Choosing N-representability conditions beyond P, Q and G: 7 electrons in 6 orbitals of the nitrate radical with its N–O4 bond stretched to 2.95 Å

The nitrate radical (NO₃, SMILES O=[N+]([O-])[O], with its heavy atoms numbered from the left), with its N–O4 bond stretched from 1.22 to 2.95 Å. It lies in the yz plane. Bond lengths in Å: O1–N, N–O3 1.22. We keep 7 electrons in 6 localized ROHF/cc-pVDZ orbitals of the doublet, and freeze the other 24. Filled in the mean field: 1 = σ(N–O4), 2 = px(O4), 3 = πx(O1–N). Half filled: 4 = py(O4). Empty: 5 = πx*(O1–N–O3), 6 = p(O1) − sp(N) + p(O3) − pz(O4).

H = Σ h_pq E_pq + ½ Σ (pq|rs)(E_pq E_rs − δ_qr E_ps), where E_pq = a_p†a_q + b_p†b_q, and a and b annihilate up and down electrons. Our bounds are for this finite model, defined by these rounded integrals, with h_pq = h_qp, (pq|rs) = (qp|rs) = (rs|pq) and all others zero. All energies are in millihartree.
h11 = −3025, h22 = −2991, h33 = −2436, h44 = −3018, h55 = −2136, h66 = −2728, h16 = −131, h23 = 1, h25 = −6, h35 = 92
(11|11) = 604, (11|22) = 298, (11|33) = 361, (11|44) = 300, (11|55) = 472, (11|66) = 417, (22|22) = 807, (22|33) = 148, (22|44) = 737, (22|55) = 161, (22|66) = 431, (33|33) = 643, (33|44) = 148, (33|55) = 486, (33|66) = 312, (44|44) = 833, (44|55) = 161, (44|66) = 436, (55|55) = 563, (55|66) = 350, (66|66) = 421
(12|12) = 7, (13|13) = 18, (14|14) = 7, (15|15) = 51, (16|16) = 143, (24|24) = 41, (26|26) = 19, (35|35) = 131, (36|36) = 7, (46|46) = 20, (56|56) = 13
(11|16) = −152, (11|25) = −1, (11|35) = −96, (22|16) = 147, (22|23) = −1, (22|25) = 5, (22|35) = −12, (33|16) = −73, (33|23) = −1, (33|25) = −2, (33|35) = 107, (44|16) = 150, (44|23) = −1, (44|25) = 5, (44|35) = −12, (55|16) = −127, (55|25) = −2, (55|35) = −53, (66|16) = 1, (66|25) = 1, (66|35) = −26
(12|15) = −1, (12|26) = 12, (13|15) = −28, (13|36) = −3, (13|56) = 11, (14|46) = 12, (15|36) = 9, (15|56) = −19, (16|25) = 2, (16|35) = 45, (23|35) = −1, (36|56) = −3

How cheaply can we bound the energy E of the lowest doublet to within 2? The variational 2-RDM (two-electron reduced density matrix) lower bound, or bootstrap, is a semidefinite program. Its unknowns are the one- and two-body moments (expectation values), and it minimizes ⟨H⟩ under conditions that the true state meets. The moments that it finds, the minimizer, need not be those of any state. They can be taken real, and averaged over spin rotations and the changes of orbitals' signs that leave H unchanged. For an open shell, averaging over rotations makes the program smaller but the bound weaker. We start with the sum rules ⟨N⟩ = 7, ⟨E_pq N⟩ = 7⟨E_pq⟩ and ⟨S²⟩ = ¾, and with ⟨O†O⟩ ≥ 0 for every O that removes two electrons (the P condition), adds two (Q) or moves one (G). At each step we try further conditions, going on to larger ones, up to a limit, if none gains much. We shortlist them by their results, and from that list keep the cheapest that meets the target, or else the cheapest that gains at least nine tenths as much as the best.

For orbital 1, say, n1 = E11, m1 = 2 − n1, q1 = n1 − 1, S1 is its spin, and z1, s1 and d1 project on zero, single and double occupation. A configuration lists the number of electrons in each orbital. The upper bound comes from a truncated configuration-interaction (CI) trial state, here CI in the configurations 212101, 112102, 111112, 210121, 211111 and 110122, at −12454.71. Its main configurations, with their weights rounded down, are 212101 73.1%, 112102 20.4%, 111112 2.2%, 210121 1.8%, 211111 1.5%, 110122 0.78%. We build several such states with the help of full CI, which is affordable here, and pick one with a small error. Full CI also guides the search, by showing how much is left to gain. Numbers are computed in floating point unless they are called proved. Proved bounds are rounded outwards. Unproved energies and gains can be off by 1 in their last digit, as we round them so that they add up. Working uses the printed numbers, an expectation value given without working uses the unrounded moments, and a 0 may be a small number rounded.

Step 1. P, Q and G give −12471.05, which leaves a gap of 16.34. We show a few of the moments, rounded, in units of 10⁻³. We mostly pick ones that differ a lot from the trial state's, or that a test below depends on.
moment | meaning | trial state | minimizer
m1 | holes in σ(N–O4) | 235 | 181
q2 | excess electrons in px(O4) | 0 | 184
q6 | excess electrons in orbital 6 | 235 | −28
z1 | σ(N–O4) empty | 0 | 18
S1·S5 | spin correlation of σ(N–O4) and πx*(O1–N–O3) | 6 | 12
S4·S6 | spin correlation of py(O4) and orbital 6 | −372 | −56
E61² | a pair from σ(N–O4) to orbital 6 | 0 | −86
Against the trial state, the minimizer changes the terms of H that move no electrons by −32.3. Among the others, it saves most on moving a pair from σ(N–O4) to orbital 6 (−12.4), then a pair from σ(N–O4) to πx*(O1–N–O3) (−6.5).

Erdahl's T1 condition is ⟨O†O + OO†⟩ ≥ 0 for any sum O of products of three annihilators. The three-body terms cancel. T2 is like T1, but for products of a creator followed by two annihilators. The negative eigenvalues of the whole T1 matrix, over spin orbitals, add up to −507 in those units, with most weight on products of the orbitals 345 (27%), 246 (13%), 145 (11%) and 166 (8%). Those of T2 add up to −1482, led by 3†34 (9%), 4†35 (7%), 5†45 (5%) and 3†14 (5%).

To find the numbered tests, we scan thousands of simple inequalities at the minimizer, and pick a few that it breaks, favouring short ones with a large estimated gain.

(1) The spin of σ(N–O4) can't pair fully with px(O4) and py(O4) at once. They have spin j ≤ 1, and its product with a spin ½ is at least −(j + 1)/2. So S1·(S2 + S4) ≥ −s1.
⟨s1 + S1·S2 + S1·S4⟩ = 146 + (−102) + (−84) = −40, which is impossible. The trial state gives 7.2. Mixing in 40/47.2 ≈ 85% of the trial state would repair it, so alone it can close at most that much of the gap.

(2) X = q2 + q4, the electrons in px(O4) and py(O4) less 2, takes integer values, so X² ≥ X.
⟨X⟩ = ⟨q2 + q4⟩ = 184 + 50 = 234
⟨X²⟩ = ⟨2 − s2 − s4 + 2 q2q4⟩ = 2000 − 815 − 949 + 2(−70) = 96
⟨½X(X − 1)⟩ = ½(96) − ½(234) = −69, which is impossible. The trial state gives 0.

(3) The spin of σ(N–O4) can couple to πx*(O1–N–O3) only while that holds one electron, and S1·S5 is −¾ in a singlet and ¼ in a triplet. So S1·S5 ≤ ¼ s5.
⟨¼ s5 − S1·S5⟩ = ¼(27) − 12 = −5.25, which is impossible. The trial state gives 3.9. So alone it can close at most 5.25/9.15 ≈ 57% of the gap.

T2′ extends T2 by letting each of its two squares add its own single annihilators, on any of the same orbitals, to O. Braces limit O to some orbitals. Three sets in braces give the orbitals for each of O's three factors. Doublet or quartet limits O to that spin.
A condition's cost is its number of Lagrange multipliers: one for an equation or inequality, and r(r + 1)/2 for each spin block with r rows, which makes 2034 for P, Q and G. Its least eigenvalue is that of its matrix at the current minimizer, in the moments' units, with a row for each distinct product of operators. Its gain is the rise in the bound when we add it and solve again.
To search for good orbitals for a type of condition, we estimate the gains of many choices, solve with up to three of the most promising, and list the best. Other candidates may just take the orbitals of a numbered test. In all we solve with 13 conditions, and list 10.
condition | cost | least eigenvalue | gain
(3) alone | 1 | – | 0.47
(1) alone | 1 | – | 0.63
(2) alone | 1 | – | 4.65
(2) for every choice of orbitals | 15 | – | 4.65
(3) for every choice of orbitals | 30 | – | 0.47
T2 on {1,5} | 39 | −2.9 | 0.08
quartet T2 on {2,3,5}†{3,5}{4,5} | 45 | −35 | 0.88
(1) for every choice of orbitals | 60 | – | 2.05
T2′ on {3,5}†{5}{1,6} | 146 | −16 | 1.40
T1 on {5,6}{1,3,6}{3,5,6} | 146 | −17 | 4.38
We keep (2) alone, and the gap falls to 11.69.

Step 2. The unit is now 10⁻⁴.
moment | meaning | trial state | minimizer
s2 | px(O4) singly occupied | 10000 | 9260
z1 | σ(N–O4) empty | 0 | 121
S1·S2 | spin correlation of σ(N–O4) and px(O4) | −1153 | −1463
S4·S6 | spin correlation of py(O4) and orbital 6 | −3721 | −1446
E51² | a pair from σ(N–O4) to πx*(O1–N–O3) | 0 | −1336

The negative eigenvalues of T2 add up to −14899, led by 5†45 (6%), 4†35 (6%), 1†16 (5%) and 2†24 (5%).

(4) While σ(N–O4) holds one electron, the other orbitals have spin 0 or 1, to make ½ in all. Then S1·S = ½(S² + S1² − (S − S1)²) is ¾ or −¼. So S1·S ≥ −¼ s1.
⟨S1·S⟩ = ⟨¾ s1 + S1·S2 + S1·S3 + S1·S4 + S1·S5 + S1·S6⟩ = ¾(1969) + (−1463) + (−76) + (−1143) + 141 + (−150) ≈ −1214
⟨¼ s1 + S1·S⟩ = ¼(1969) + (−1214) ≈ −722, which is impossible. The trial state gives 18.

(5) W = 3 S1·S2 + 2 S1·S4 vanishes unless σ(N–O4) has an unpaired electron. If only orbital 2 has one too, W ≥ −9/4, and if only 4 has, W ≥ −3/2. If both have, W is 5/4 in the quartet and −5/4 ± ½√7 in the doublets. So, rounding down, W ≥ −(21/8) s1.
⟨(21/8) s1 + 3 S1·S2 + 2 S1·S4⟩ = (21/8)(1969) + 3(−1463) + 2(−1143) ≈ −1506, which is impossible. The trial state gives 458.

We can ask that a few orbitals have a positive reduced density matrix, with only the electron numbers and spins that the other orbitals can complete. Its higher moments are new unknowns, shared with any other condition on those orbitals. A density matrix has a row for each allowed state. Higher moments are chosen to make the least eigenvalue as large as possible, even where kept conditions share them.
We solve with 15 conditions, and list 8.
condition | cost | least eigenvalue | gain
(4) alone | 1 | – | 1.75
(4) for every choice of orbitals | 6 | – | 3.55
(2) for every choice of orbitals | 15 | – | 0.00
T2 on {1,6} | 39 | −115 | 0.30
T2 on {3,5}†{5}{1,6} | 46 | −150 | 1.40
density matrix of {1,2,4} | 104 | −20 | 1.63
T2′ on {3,5}†{5}{1,6} | 146 | −164 | 1.41
quartet T2 on {1,3,5}†{3,5,6}{4,5,6} | 171 | −223 | 0.63
The last addition has cut the gain of (2) for every choice of orbitals from 4.65 to 0.00. We keep (4) for every choice of orbitals, and the gap falls to 8.14.

Step 3.
moment | meaning | trial state | minimizer
d5 | πx*(O1–N–O3) doubly occupied | 262 | 352
S2·S6 | spin correlation of px(O4) and orbital 6 | −3862 | −5317
S3·S5 | spin correlation of πx(O1–N) and πx*(O1–N–O3) | −180 | −216
S4·S6 | spin correlation of py(O4) and orbital 6 | −3721 | −1768
E51² | a pair from σ(N–O4) to πx*(O1–N–O3) | 0 | −1275

The negative eigenvalues of T1 add up to −2901, led by 246 (39%), 356 (9%), 135 (9%) and 345 (8%). Those of T2 add up to −17140, led by 2†24 (11%), 2†26 (9%), 4†26 (7%) and 6†26 (6%).

(6) W = S3·S5 − S1·S5 vanishes unless πx*(O1–N–O3) has an unpaired electron. If only orbital 3 has one too, W ≥ −¾, and if only 1 has, W ≥ −¼. If both have, W is 0 in the quartet and ±½√3 in the doublets. So, rounding down, W ≥ −⅞ s5.
⟨⅞ s5 + S3·S5 − S1·S5⟩ = ⅞(247) + (−216) − 84 ≈ −84, which is impossible. The trial state gives 96. So alone it can close at most 84/180 ≈ 47% of the gap.

(7) The spin of πx*(O1–N–O3) can't pair fully with px(O4), πx(O1–N) and py(O4) at once. They have spin j ≤ 3/2. So S5·(S2 + S3 + S4) ≥ −(5/4) s5.
⟨(5/4) s5 + S2·S5 + S3·S5 + S4·S5⟩ = (5/4)(247) + (−136) + (−216) + (−65) ≈ −108, which is impossible. The trial state gives 30. So alone it can close at most 108/138 ≈ 78% of the gap.

We solve with 12 conditions, and list 8.
condition | cost | least eigenvalue | gain
(7) alone | 1 | – | 0.32
(4) alone | 1 | – | 0.00
(6) alone | 1 | – | 0.46
T2 on {5}†{5}{1,3,6} | 27 | −82 | 0.39
T1 on {5}{1,3,6}{1,3,5,6} | 84 | −123 | 2.85
(6) for every choice of orbitals | 120 | – | 0.46
T2′ on {3,5}†{5}{1,6} | 146 | −138 | 0.97
quartet T2 on {1,5,6}†{1,5,6}{3,5,6} | 171 | −81 | 1.30
We keep T1 on {5}{1,3,6}{1,3,5,6}, and the gap falls to 5.29.

Step 4.
moment | meaning | trial state | minimizer
S2·S6 | spin correlation of px(O4) and orbital 6 | −3862 | −5456
S3·S4 | spin correlation of πx(O1–N) and py(O4) | 61 | −151
S4·S6 | spin correlation of py(O4) and orbital 6 | −3721 | −1749
S5·S6 | spin correlation of πx*(O1–N–O3) and orbital 6 | 38 | −40
E51² | a pair from σ(N–O4) to πx*(O1–N–O3) | 0 | −741
Against the trial state, the minimizer changes the terms of H that move no electrons by +2.4. Among the others, it saves most on moving a pair from σ(N–O4) to πx*(O1–N–O3) (−3.8), then two electrons from σ(N–O4) and πx(O1–N) to πx*(O1–N–O3) and orbital 6 (−3.2), then an electron from πx(O1–N) to πx*(O1–N–O3) (−2.2).

The negative eigenvalues of T1 add up to −2769, led by 246 (43%), 124 (9%), 345 (6%) and 356 (6%). Those of T2 add up to −17504, led by 2†24 (11%), 2†26 (9%), 4†26 (6%) and 2†46 (6%).

(8) Let T = S3 + S5, the spin of πx(O1–N) and πx*(O1–N–O3), and R = S − T. They must couple to spin ½, so T·S = ½(S² + T² − R²) is 0 if T² = 0, and otherwise has these ranges: T² = ¾, −¼ to ¾; T² = 2, −½ to 1. So T² + 3 T·S ≥ 0.
⟨T²⟩ = ⟨¾ s3 + ¾ s5 + 2 S3·S5⟩ = ¾(401) + ¾(433) + 2(−203) = 219.5
⟨T·R⟩ = ⟨S1·S3 + S2·S3 + S3·S4 + S3·S6 + S1·S5 + S2·S5 + S4·S5 + S5·S6⟩ = −139 + 132 + (−151) + (−40) + 85 + (−141) + (−134) + (−40) = −428
With T·S = T² + T·R, ⟨T² + 3 T·S⟩ = ⟨4 T² + 3 T·R⟩ = 4(219.5) + 3(−428) = −406, which is impossible. The trial state gives 102. So alone it can close at most 406/508 ≈ 80% of the gap.

We solve with 24 conditions, and list 12. From a long list like this one we also drop some at random, but never the best of all.
condition | cost | least eigenvalue | gain
(8) alone | 1 | – | 0.36
T2 on {4}†{2}{6} | 4 | −479 | 0.14
T1 on {2}{4}{6} | 4 | −523 | 0.24
(8) for every choice of orbitals | 15 | – | 0.36
T2 on {1,6} | 39 | −36 | 0.06
T1 on {1,3,5,6} | 220 | −55 | 0.76
T2 on {2,4,6}†{2,4}{2,4,6} | 345 | −757 | 0.19
T2′ on {2,4,6}†{2,4}{4,6} | 423 | −867 | 0.21
T1 on {1,2,4,5,6} | 875 | −716 | 0.34
T1 on {1,3,4,5,6} | 875 | −58 | 0.79
density matrices of {1,2,4,6} and {1,3,5,6} | 1692 | −26 | 3.33
T2′ on {1,2,4,6}†{1,2,6}{1,4,6} | 2380 | −1188 | 0.30
We keep the density matrices of {1,2,4,6} and {1,3,5,6}, and the gap falls to 1.96.

These four additions cost 1783, and meet the target. Leaving out each addition in turn would lose 0.00, 1.82, 0.00 and 3.33. So T1 on {5}{1,3,6}{1,3,5,6}, the costliest that the target can spare, could now be dropped, which would save 84 and leave a gap of 1.96. For comparison, P, Q and G would leave 9.61 with all of T1 at a cost of 2695, or 2.89 with all of T2′ at a cost of 30201.

For the member of the multiplet with Sz = S, which S₊ annihilates, instead of the average over rotations, P, Q and G alone would cost 5772 and leave an energy gap of 9.78.

For the conditions that we kept, the Lagrange multipliers write H as a constant plus terms with nonnegative expectation values (a sum-of-squares certificate, too long to print). Rounding them and the trial state, checking in exact arithmetic and rounding the result outwards proves −12456.68 ≤ E ≤ −12454.71.
Evaluating the certificate in the trial state shows where the remaining gap is, rounded so as to add up: 0.05 in P, 0.26 in Q, 0.25 in G, 0.50 in (4) for every choice of orbitals and 0.90 in the density matrices of {1,2,4,6} and {1,3,5,6}. The other conditions have under 0.01 each. Full CI gives −12455.50, so 0.79 of the gap is the trial state's own error.